An electron in a three-quarter disc with a harmonic potential: Temple and Lehmann bounds

In effective atomic units, H = −½∇² + 0.03125r² acts in the 2D continuum region r < 2, 0 < φ < 3π/2, with ψ = 0 at r = 2 and ψ = 0 on the flat part of the boundary. The wave function is regular at r = 0. Enclose E, the lowest level with the angular factor sin(2φ/3). Levels are counted within that sector.

Bounds, including intermediate ones, are rounded outwards (lower ones down, upper ones up). Gaps and percentages come from the printed numbers.

If E < ρ ≤ E₂, the second level, then (H − E)(H − ρ) ≥ 0. That gives Temple's E ≥ ⟨H⟩ − variance/(ρ − ⟨H⟩) whenever ⟨H⟩ < ρ. Since 0.03125r² ≥ 0, and the second level without it is at least 5.33, E₂ ≥ 5.330. Rounding down, take ρ = 5.3.

The angular factor is an eigenfunction of the angular Laplacian with eigenvalue −4/9. Put r = 2x and write the radial function as r^(2/3) f(x). On 0 < x < 1,
  Hf = [−3x f″ − 7f′ + 3x³ f]/(24x).
The measure is x^(7/3) dx, and f needs f(1) = 0. The first three basis functions are
  f₁ = 1 − x²,  Hf₁ = 5/6 + (1/8)x² − (1/8)x⁴
  f₂ = x² − x⁴,  Hf₂ = −5/6 + (8/3)x² + (1/8)x⁴ − (1/8)x⁶
  f₃ = x⁴ − x⁶,  Hf₃ = −(8/3)x² + (11/2)x⁴ + (1/8)x⁶ − (1/8)x⁸
i, j | ⟨fᵢ, fⱼ⟩ | ⟨fᵢ, Hfⱼ⟩ | ⟨Hfᵢ, Hfⱼ⟩
1, 1 | 27/440 | 951/9856 | 27539/125664
1, 2 | 27/1232 | 1839/41888 | 2170261/10053120
2, 2 | 27/2618 | 15087/418880 | 5801491/16515840
1, 3 | 27/2618 | 10497/418880 | 24696277/115610880
2, 3 | 27/4760 | 18237/688160 | ≈0.398672513
3, 3 | 27/7820 | 257961/11385920 | ≈0.500609358

Alone, f₁ has ⟨H⟩ = 1585/1008 ≈ 1.572 and variance 1.099. Subtracting 1.099/3.728 ≈ 0.295 gives E ≥ 1.277.
The 2×2 secular equation 660960ε² − 5549616ε + 6705845 = 0 has roots 1.4635 and 6.9329 (rounded up), so E ≤ 1.4635. Lehmann's vector, which maximizes the Temple bound, is near
  f = 13f₁ − 6f₂ = 13 − 19x² + 6x⁴,
  Hf = 95/6 − (115/8)x² − (19/8)x⁴ + (3/4)x⁶,
with ⟨H⟩ ≈ 1.46861 and variance 0.02871. Subtracting 0.02871/3.831 ≈ 0.00749 gives E ≥ 1.46112.
The 3×3 secular equation ε³ − 26.1309ε² + 140.890ε − 153.241 ≈ 0 has roots 1.4619, 5.4562 and 19.213 (rounded up), so E ≤ 1.4619. Lehmann's vector is near
  f = 49f₁ − 33f₂ + 7f₃ = 49 − 82x² + 40x⁴ − 7x⁶,
  Hf = 205/3 − (2413/24)x² + (113/4)x⁴ + 5x⁶ − (7/8)x⁸,
with ⟨H⟩ ≈ 1.462082 and variance 0.001054. Subtracting 0.001054/3.838 ≈ 0.000275 gives E ≥ 1.461807.

More polynomials close the gap, which is given relative to Δ = E₂ − E ≈ 3.91:
functions | Ritz upper | Temple with Ritz's vector | Lehmann lower | gap/Δ | seconds
1 | 1.58 | 1.27 | 1.27 | 0.079 | 0.001
2 | 1.4635 | 1.4508 | 1.4612 | 5.9e-4 | 0.002
3 | 1.461823 | 1.461674 | 1.461808 | 3.8e-6 | 0.003
4 | 1.46181446 | 1.46181381 | 1.46181431 | 3.8e-8 | 0.004

The lower bound that each floor gives, with three functions (the last is min Hψ/ψ for a polynomial with one node):
floor | ρ | Lehmann
potential's minimum | 5.33 | 1.4618102
local energy | 5.37 | 1.4618134
At ρ = 5.3, raising the lower bound from 1.461808 to 1.46181431 closes 42% of the 3-function gap.

The sector's lowest level of H + gr² is concave in g, with slope ⟨r²⟩. Local-energy bounds put it above 1.473749 at g = 0.01, above 1.449852 at g = −0.01 and below 1.461815 at g = 0. The two chords give 1.1934 ≤ ⟨r²⟩ ≤ 1.1963.